7 repelling beads joined by 11 springs

Classical beads a to g move in a plane. Each of the springs ab, ac, ae, ag, bc, be, bf, cd, de, df, fg has the energy r²/2, and each of the 21 pairs of beads adds 1/r, r being their distance. Springs can cross. Enclose the lowest energy E₀.

Bounds are rounded outwards (lower ones down, upper ones up), the best c down, and energies in other dimensions up. Unless stated otherwise, gaps come from the printed bounds, and shares of the gap are rounded so that they add up.

For any w > 0, 1/r ≥ m(w) − wr²/2 with m = (3/2)w^(1/3), and equality at w = 1/r³. Giving each pair a weight w leaves Σ m(w) plus a quadratic form in the positions, with the matrix Ω = L − L(w), where L is the springs' graph Laplacian and L(w) that of the weights. So Ω ⪰ 0 proves E₀ ≥ Σ m(w).

Equal weights. The degrees are 4, 4, 3, 3, 3, 3, 2, and det(λ − L) = λ(λ − 3)(λ² − 8λ + 14)(λ³ − 11λ² + 36λ − 34). Its lowest nonzero root, 1.6571, must cover the eigenvalue 7w of L(w), so w = 0.2367 (rounded down) and E₀ ≥ 19.48.

Paths. There are 11, 10 pairs at graph distances D = 1, 2. Try w = c/D³. By Cauchy–Schwarz a pair's r² is at most D times the sum of r² along a shortest path, so it loads each spring there by c/D², shared equally among such paths. The loads, divided by c, are
ag: 1 + 3/4 = 1.75
bf df: 1 + (7/3)/4 = 1.5833
fg: 1 + 2/4 = 1.5
ac ae: 1 + (11/6)/4 = 1.4583
cd de: 1 + (5/3)/4 = 1.4167
bc be: 1 + (7/6)/4 = 1.2917
ab: 1 + 1/4 = 1.25
Loads up to 1 keep Ω ⪰ 0, so c ≈ 0.5714. The unrounded c gives m ≈ 1.2447, 0.6224 and E₀ ≥ 19.91. Testing Ω directly allows c = 0.7127, for 21.43.

Free weights. E is convex in the Gram matrix of the beads, so its minimum in 6 dimensions is easy to find, and its unrounded distances give the best w, here rounded down.
pairs | D | r | w | m | r in 2D
ab | 1 | 1.008 | 0.976 | 1.4879 | 0.86
ac ae | 1 | 1.190 | 0.593 | 1.2602 | 0.96–1.60
ag | 1 | 1.286 | 0.47 | 1.1662 | 1.32
bc be | 1 | 1.092 | 0.768 | 1.3737 | 0.99–1.00
bf | 1 | 1.230 | 0.537 | 1.2192 | 1.10
cd de | 1 | 1.194 | 0.587 | 1.2559 | 0.91–1.66
df | 1 | 1.263 | 0.496 | 1.1874 | 1.28
fg | 1 | 1.209 | 0.565 | 1.2401 | 1.23
ad | 2 | 1.649 | 0.223 | 0.9096 | 1.92
af | 2 | 1.530 | 0.279 | 0.9802 | 1.68
bd | 2 | 1.343 | 0.412 | 1.1162 | 1.07
bg | 2 | 1.695 | 0.205 | 0.8845 | 1.47
ce | 2 | 1.394 | 0.369 | 1.0759 | 0.94
cf ef | 2 | 1.703 | 0.202 | 0.8801 | 1.86–2.09
cg eg | 2 | 2.094 | 0.108 | 0.7143 | 2.19–2.47
dg | 2 | 2.120 | 0.104 | 0.7054 | 2.28
Ω has the diagonal 0.866, 0.334, 0.373, 0.591, 0.373, 0.719, 0.44, and exact elimination finds only the positive pivots 0.866, 0.333, 0.004, 0.007, 0.003, 0.004. So E₀ ≥ 22.94. Weights of 14 digits (<0.01 s) give 22.95, and with the best of 150 descents in 2D,
22.95 ≤ E₀ ≤ 23.87.

Relative to the upper bound, the gap is 18% with equal weights, 17% with paths, 10% with the best c and 3.9% with free weights. The relaxed optimum spans 4 dimensions (numerically), with Σx² = 3.33, 1.71, 0.971, 0.565 along its principal axes. The trial has Σx² = 4.46, 2.76. Of the gap, from unrounded values, 9.1% is the quadratic form Ω, and the tangents lose 90.9%, led by the rows of cd (26.9%), ac (19.6%) and ce (16.8%). The best energies found in 1D (28.51) and in 3D (23.17) obey the same bound.